Density-matrix bounds for the silylmethyl anion (H₃SiCH₂⁻) as the Si–C bond stretches, (4e, 4o)

The model geometry is Cs, with these bond lengths in Å: Si–C 1.79; C–H1, C–H2 1.10; Si–H3, Si–H5 1.52; Si–H4 1.56. Angles: H4–Si–C 128°, H3–Si–C 113°, H1–C–Si 117°. Dihedrals: H4–Si–C–H1 68°, H3–Si–C–H1 −53°, H5–Si–C–H1 −171°. From there Si–C is set to r = 1.5, 1.79, 2.1, 2.6, 3 and 3.6 Å, the pieces moving rigidly. At each point H is the Coulomb Hamiltonian of 4 electrons in the 4 natural orbitals of a ¹A′ CASSCF/def2-SVP solution, with 11 inner orbitals (8 a′, 3 a″) kept full. This finite model is defined by its integrals in double precision, and its lower bounds say nothing about the continuum.

Orbitals at 1.79 Å (Cs labels; main atomic weights):
1 (a′): σ(Si–H4); H4 1s 42%, Si 3p 28%
2 (a′): σ(Si–C); C 2p 52%, Si 3p 21%
3 (a′): σ*(Si–C, Si–H4); Si 3p 26%, Si 3s 24%, C 2p 21%
4 (a′): σ*(Si–C, Si–H4); Si 3p 37%, H4 1s 14%, non-valence 32%

E(r) is H's lowest singlet eigenvalue, in millihartree (mEh) from −329.511 hartree. The correlation energy will mean its depth below the restricted Hartree–Fock solution of H that is reached from Φ, the closed-shell determinant of these orbitals with most weight in that state. How do the lower bounds hold up along this path, and do MP2 or coupled cluster fall below them?

Energy bounds are rounded outwards (lower ones down, upper ones up), and MP2, CCSD and CCSD(T) energies towards E. The bounds' gaps, and the percentages that follow, come from the printed numbers, and are rounded up where marked ≤.

⟨H⟩ is linear in the one- and two-electron density matrices (the moments), so its minimum under conditions that every state obeys is a lower bound, here certified in interval arithmetic. The minimizing moments are called the optimum. With annihilators a, occupations n = a†a and their total N, ⟨B†B⟩ ≥ 0 for any linear combination B of monomials aa (D), a†a† (Q) or a†a (G). For aaa (T1) or a†aa (T2), the three-electron terms cancel in ⟨B†B + BB†⟩ ≥ 0. The moments are spin-invariant, and obey the sum rules ⟨X(N − 4)⟩ = ⟨XS_z⟩ = 0 for X = 1 or a†a.

Full CI gives the trial state Ψ (¹A′), which is numerically exact, so the gaps below are the lower bounds' own slack.
r | natural occupations | weight of Φ | correlation energy | E ≤
1.5 Å | 1.99 1.98 0.02 0.01 | 0.98 | 23.3 | 39.194
1.79 Å | 1.98 1.97 0.03 0.01 | 0.98 | 26.6 | −26.316
2.1 Å | 1.98 1.96 0.05 0.02 | 0.97 | 31.7 | 0.268
2.6 Å | 1.98 1.88 0.12 0.02 | 0.93 | 41.2 | 63.154
3 Å | 1.98 1.80 0.20 0.02 | 0.89 | 46.3 | 93.162
3.6 Å | 1.98 1.77 0.23 0.02 | 0.88 | 45.0 | 116.693

Lower bounds, with each gap as a share of the correlation energy:
r | DQ | DQG | DQG+T1 | DQG+T1+T2
1.5 Å | 34.55 (20%) | 39.139 (0.24%) | 39.193 (≤ 0.0043%) | 39.193 (≤ 0.0043%)
1.79 Å | −33.52 (27%) | −26.439 (0.46%) | −26.317 (≤ 0.0038%) | −26.317 (≤ 0.0038%)
2.1 Å | −9.05 (29%) | 0.105 (0.51%) | 0.265 (0.0095%) | 0.267 (≤ 0.0032%)
2.6 Å | 52.21 (27%) | 62.911 (0.59%) | 63.149 (0.012%) | 63.153 (≤ 0.0025%)
3 Å | 81.17 (26%) | 92.843 (0.69%) | 93.154 (0.017%) | 93.161 (≤ 0.0022%)
3.6 Å | 103.02 (30%) | 116.296 (0.88%) | 116.683 (0.022%) | 116.692 (≤ 0.0023%)
mean seconds | 0.01 | 0.02 | 0.02 | 0.06

Next is the DQG optimum, uncertified. An eigenvalue is the least value of a condition's mean square over B with coefficients of norm 1 (– if above −10⁻⁵).
r | DQG gap | largest difference from Ψ's occupations | T1 eigenvalue | T2 eigenvalue | gap closed by T1
1.5 Å | 0.055 | 0.0001 | −0.00010 | −0.00016 | 98%
1.79 Å | 0.123 | 0.0002 | −0.00022 | −0.00038 | 99.2%
2.1 Å | 0.163 | 0.0002 | −0.00037 | −0.00061 | 98%
2.6 Å | 0.243 | 0.0005 | −0.00087 | −0.0013 | 98%
3 Å | 0.319 | 0.0006 | −0.0013 | −0.0021 | 97%
3.6 Å | 0.397 | 0.0008 | −0.0016 | −0.0026 | 97%

At 1.79 Å, Ψ has the leading weights |2200⟩ 0.979, |2020⟩ 0.0078, |1111⟩ 0.0055 (digits are occupations of that point's natural orbitals, in order). The DQG optimum violates T1, for example on orbitals 1 [σ(Si–H4)], 2 [σ(Si–C)] and 3 [σ*(Si–C, Si–H4)]. Take B₁ = a₃↑a₂↓a₁↑ and B₂ = a₃↓a₂↑a₁↑ (braces are anticommutators).
rounded mean of | Ψ | DQG
{B₁†, B₁} = n₁↑n₂↓n₃↑ + (1−n₁↑)(1−n₂↓)(1−n₃↑) = 1 − n₁↑ − n₂↓ − n₃↑ + n₁↑n₂↓ + n₁↑n₃↑ + n₂↓n₃↑ | 0.00264 | 0.00221
{B₂†, B₂} = n₁↑n₂↑n₃↓ + (1−n₁↑)(1−n₂↑)(1−n₃↓) | 0.00003 | 0.00001
{B₁†, B₂} = [n₁↑ + (1−n₁↑)]a†₂↓a†₃↑a₃↓a₂↑ = a†₂↓a†₃↑a₃↓a₂↑ | 0.00026 | 0.00043
In the last column the cross term's size exceeds the Cauchy–Schwarz limit √(0.00221×0.00001) = 0.00015. For B = B₁ − 4B₂, ⟨B†B + BB†⟩ = 0.00221 + 16×0.00001 − 8×0.00043 = −0.00107, against 0.00104 in Ψ. Alone, this 2×2 block gives E ≥ −26.427, closing 9.8% of the gap.

At 3.6 Å, where the DQG gap is largest in mEh, Ψ has the leading weights |2200⟩ 0.876, |2020⟩ 0.113, |0202⟩ 0.0077. The DQG optimum violates T1, for example on orbitals 1 [σ(Si–H4)], 2 [nonbonding], 3 [σ*(Si–C)] and 4 [σ*(Si–H4)]. Take B₁ = a₄↑a₃↓a₁↑ and B₂ = a₄↓a₂↑a₁↑.
rounded mean of | Ψ | DQG
{B₁†, B₁} = n₁↑n₃↓n₄↑ + (1−n₁↑)(1−n₃↓)(1−n₄↑) = 1 − n₁↑ − n₃↓ − n₄↑ + n₁↑n₃↓ + n₁↑n₄↑ + n₃↓n₄↑ | 0.00057 | 0.00047
{B₂†, B₂} = n₁↑n₂↑n₄↓ + (1−n₁↑)(1−n₂↑)(1−n₄↓) | 0.00018 | −0.00005
{B₁†, B₂} = [n₁↑ + (1−n₁↑)]a†₃↓a†₄↑a₄↓a₂↑ = a†₃↓a†₄↑a₄↓a₂↑ | −0.00020 | −0.00048
The last column's −0.00005 for B₂ is already impossible, and the cross term makes it worse. For B = B₁ + B₂, ⟨B†B + BB†⟩ = 0.00047 − 0.00005 − 2×0.00048 = −0.00054, against 0.00035 in Ψ. Alone, this 2×2 block gives E ≥ 116.305, closing 2.3% of the gap.

MP2, CCSD (iterated from the CISD amplitudes) and CCSD(T) are floating-point values for the same H, on the restricted Hartree–Fock solution that Φ relaxes to.
r | HOMO–LUMO gap (hartree) | MP2 | CCSD | CCSD(T)
1.5 Å | 0.95 | 47.0 | 39.220 | 39.202
1.79 Å | 0.83 | −16.9 | −26.278 | −26.303
2.1 Å | 0.67 | 12.6 | 0.333 | 0.291
2.6 Å | 0.45 | 82.0 | 63.318 | 63.216
3 Å | 0.35 | 116.1 | 93.41 | 93.246
3.6 Å | 0.29 | 138.9 | 116.99 | 116.756
All the values shown lie above the upper bounds, and so above E.

One point's lower bound and another's upper bound enclose E(3.6 Å) − E(1.79 Å), which the trial energies put at 143.009.
conditions | at least | at most | width over that
DQG | 116.296 − (−26.316) = 142.612 | 116.693 − (−26.439) = 143.132 | 0.36%
DQG+T1 | 116.683 − (−26.316) = 142.999 | 116.693 − (−26.317) = 143.01 | 0.0077%
DQG+T1+T2 | 116.692 − (−26.316) = 143.008 | 116.693 − (−26.317) = 143.01 | 0.0014%
DQ proves that 1.79 Å is the lowest of these points in this orbital space.